Casimir bounds for spins 3/2 on a polyhedron of 2 triangles, 3 quadrilaterals and 6 pentagons

All 15 sites have spin s = 3/2. H = Σ J Sᵢ·Sⱼ over 24 bonds:
J = 1 on the path 1–2–…–15, 1–6, 1–14, 2–4, 3–15, 5–12, 6–11, 7–14, 8–10, 9–13, 12–15
Bound E₀, the lowest of its 1.1×10⁹ energies, by splitting H into solvable pieces.

Bounds are rounded outwards (lower ones down, upper ones up). Gaps, the slack and its shares come from the printed numbers.

If H is a sum of pieces, E₀ is at least the sum of their lowest eigenvalues. S(A) sums the spins on the sites A, so S(A)² = Σ s(s+1) + 2Σ Sᵢ·Sⱼ. Two such spins of sizes a and b, coupled to c (written a ⊗ b → c), have S(A)·S(B) = [c(c+1) − a(a+1) − b(b+1)]/2. Images are under the 12 symmetries generated by (3 4)(5 15)(6 14)(9 10)(11 13), (1 5)(2 4)(7 11)(8 10)(12 14) and (1 7)(2 8)(3 9)(4 10)(5 11)(13 15).

Minimizing each bond, E₀ ≥ −24×(3/2)×(3/2 + 1) = −90. That would need S₆·S(1,5,7,11) = −4×3.75 = −15, below its minimum −10.5.

A star is a site with some of its neighbours. A linear program shares the couplings among stars:
  0.5 S₆·S(1,5,7,11) ≥ −0.5×(3/2)×(6 + 1) = −5.25; likewise S₁₂·S(5,11,13,15) and S₁₄·S(1,7,13,15)
  0.5 S₁·S(2,6,14) ≥ −0.5×(3/2)×(9/2 + 1) = −4.125 [6 images]
  0.5 S₂·S(1,3,4) ≥ −0.5×(3/2)×(9/2 + 1) = −4.125 [6 images]
Pairs in several pieces get their full J: 2×0.5 = 1 on 1–2, 1–6, 2–3 (and pairs equivalent by symmetry). So E₀ ≥ −3×5.25 − 6×4.125 − 6×4.125 = −65.25. No weights do better: ⟨Sᵢ·Sⱼ⟩ = −3 on 1–2, 3–15, 4–5, 7–8, 9–13, 10–11; −2.625 on 1–6, 1–14, 2–3, 2–4, 3–4, 5–6, 5–12, 6–7, 6–11, 7–14, 8–9, 8–10, 9–10, 11–12, 12–13, 12–15, 13–14, 14–15 obeys all such inequalities at this energy. But it makes S(2,3,4)² = 11.25 + 2×(−3×2.625) = −4.5, below its minimum 0.75.

Adding triangles:
  S₁·S(2,6,14) ≥ −(3/2)×(9/2 + 1) = −8.25 [6 images]
  0.5 S(2,3,4)² ≥ 0.5×(1/2)×(3/2) = 0.375; likewise S(8,9,10)²
Subtract the squares' s(s+1) terms, 3×3.75 = 11.25. So E₀ ≥ −6×8.25 + 2×0.375 − 11.25 = −60. Bicliques such as S(1,7)·S(6,14) gain nothing.

S(A)², S(B)² and S(A)·S(B) commute, so mixed pieces are solvable too, bonded or not:
  −(1/12) S(1,6,14)·S(2,3,4) + (1/120) S(1,6,14)² + (5/36) S(2,3,4)² is least at 5/2 ⊗ 1/2 → 3: −(1/12)×(5/4) + (1/120)×(35/4) + (5/36)×(3/4) = 7/96 [6 images]
  −(1/9) S₆·S(1,2,4,14) + (1/24) S(1,2,4,14)² is least at 3/2 ⊗ 2 → 7/2: −(1/9)×3 + (1/24)×6 = −1/12 [12 images]
  (17/180) S₆·S(1,5,7,11) ≥ −(17/180)×(3/2)×(6 + 1) = −119/120; likewise S₁₂·S(5,11,13,15) and S₁₄·S(1,7,13,15)
  (11/12) S₁·S(2,6,14) + (11/72) S(2,6,14)² is least at 3/2 ⊗ 9/2 → 3: (11/12)×(−33/4) + (11/72)×(99/4) = −121/32 [6 images]
  −(1/5) S₆·S₁₂ ≥ −(1/5)×(3/2)×(3/2) = −9/20; likewise S₆·S₁₄ and S₁₂·S₁₄
Pairs in several pieces get their full J: 11/12 + 2×1/12 − 1/12 = 1 on 1–2; 1/12 − 1/12 = 0 on 1–3; 11/12 + 17/180 + 1/12 + 1/60 − 1/9 = 1 on 1–6; 3×5/18 + 2×1/12 = 1 on 2–3; 11/36 + 1/12 − 2×1/12 − 2×1/9 = 0 on 2–6; 2×1/12 − 2×1/12 = 0 on 2–12; 2×11/36 + 2×1/60 − 4×1/9 − 1/5 = 0 on 6–12 (and pairs equivalent by symmetry). Subtract the squares' s(s+1) terms, (37/5)×(15/4) = 111/4. So E₀ ≥ 6×7/96 − 12×1/12 − 3×119/120 − 6×121/32 − 3×9/20 − 111/4 = −2213/40.

Any state's mean energy bounds E₀ from above. A collinear state with 2, 3, 6, 8, 9, 12, 14 down frustrates 2–3, 4–5, 8–9, 10–11 and gives −20×2.25 + 4×2.25 = −36. In a coupled state Sᵢ acts as gᵢS(A) (projection theorem), with g = 1 at first. Joining A to B adds the energy K times the product S(A)·S(B), where K = Σ J gᵢgⱼ over the bonds between them:
  Align S(1,5,11) to 9/2: g = 1/3.
  Align S(2,4) to 3: g = 1/2, inner bonds 1×2.25 = 2.25.
  Align S(8,9) to 3: g = 1/2, inner bonds 1×2.25 = 2.25.
  Align S(12,14) to 3: g = 1/2.
  Align S(13,15) to 3: g = 1/2.
  S(2,4) with S₃, 3 ⊗ 3/2 → 3/2: product (3.75 − 12 − 3.75)/2 = −6, K = 2×1×(1/2) = 1, energy −6; g scales by (12 − 6)/3.75 = 8/5 and −3/5.
  S(1,5,11) with S(2,3,4), 9/2 ⊗ 3/2 → 3: product (12 − 24.75 − 3.75)/2 = −8.25, K = 2×1×(1/3)×(4/5) = 8/15, energy −4.4; g scales by (24.75 − 8.25)/12 = 11/8 and −3/8.
  S(1…5,11) with S₇, 3 ⊗ 3/2 → 9/2: product (24.75 − 12 − 3.75)/2 = 4.5, K = 0, energy 0; g scales by (12 + 4.5)/24.75 = 2/3 and 1/3.
  S(1…5,7,11) with S₆, 9/2 ⊗ 3/2 → 3: product (12 − 24.75 − 3.75)/2 = −8.25, K = 3×1×(11/36) + 1×(1/3) = 1.25, energy −10.3125; g scales by (24.75 − 8.25)/12 = 11/8 and −3/8.
  S(1…7,11) with S(13,15), 3 ⊗ 3 → 6: product (42 − 12 − 12)/2 = 9, K = 1×(33/160)×(1/2) = 33/320, energy 297/320; g scales by 1/2 and 1/2.
  S(8,9) with S₁₀, 3 ⊗ 3/2 → 3/2: product (3.75 − 12 − 3.75)/2 = −6, K = 2×1×(1/2) = 1, energy −6; g scales by (12 − 6)/3.75 = 8/5 and −3/5.
  S(8,9,10) with S(12,14), 3/2 ⊗ 3 → 9/2: product (24.75 − 3.75 − 12)/2 = 4.5, K = 0, energy 0; g scales by (3.75 + 4.5)/24.75 = 1/3 and 2/3.
  S(1…7,11,13,15) with S(8,9,10,12,14), 6 ⊗ 9/2 → 3/2: product (3.75 − 42 − 24.75)/2 = −31.5, K = 3×1×(121/576)×(1/3) + 1×(11/48)×(4/15) + 1×(11/48)×(1/3) + 1×(−1/5)×(121/576) + 1×(1/4)×(4/15) + 4×1×(1/4)×(1/3) = 127/180, energy −22.225.
So E₀ ≤ 2×2.25 − 2×6 − 4.4 − 10.3125 + 297/320 − 22.225 < −43.509, with S = 3/2.

method | certified E₀ | relative gap to −48.289
24 bonds | ≥ −90.000 | 86%
+ 81 stars | ≥ −65.250 | 35%
+ 2 triangles | ≥ −60.000 | 24%
+ 3 bicliques | ≥ −60.000 | 24%
30 pieces as above | ≥ −55.325 | 15%
best mixed pieces found on pairs, ≤ 6 connected sites, stars or bicliques (0.1 s) | ≥ −54.911 | 14%
SDP, ⟨O†O⟩ ≥ 0 for O linear in the spins (15 moments, <0.1 s) | ≥ −65.468 | 36%
SDP, O quadratic (547 moments, 0.6 s) | ≥ −49.865 | 3.3%
collinear | ≤ −36.000 | 25%
coupled | ≤ −43.509 | 9.9%
matrix-product state (80 multiplets kept, S = 3/2, 4 s) | ≤ −48.289 | 0

Uncertified ⟨Sᵢ·Sⱼ⟩, averaged over images, in the matrix-product state (coupled state in brackets): −1.94 (−1.03) on 1–2, −2.33 (−2.49) on 1–6, −1.45 (−1.25) on 2–3. The last split's slack, −48.289 + 55.325 = 7.036, divides among its pieces by how far their means in that state (from unrounded correlations) exceed their minima:
piece | mean | minimum | share with images
(11/12) S₁·S(2,6,14) + (11/72) S(2,6,14)² | −3.353 | −121/32 | 37%
−(1/9) S₆·S(1,2,4,14) + (1/24) S(1,2,4,14)² | 0.121 | −1/12 | 35%
−(1/12) S(1,6,14)·S(2,3,4) + (1/120) S(1,6,14)² + (5/36) S(2,3,4)² | 0.32 | 7/96 | 21%
(17/180) S₆·S(1,5,7,11) | −0.88 | −119/120 | 5%
−0.2 S₆·S₁₂ | −0.385 | −0.45 | 3%
Rounding makes the shares total 101%.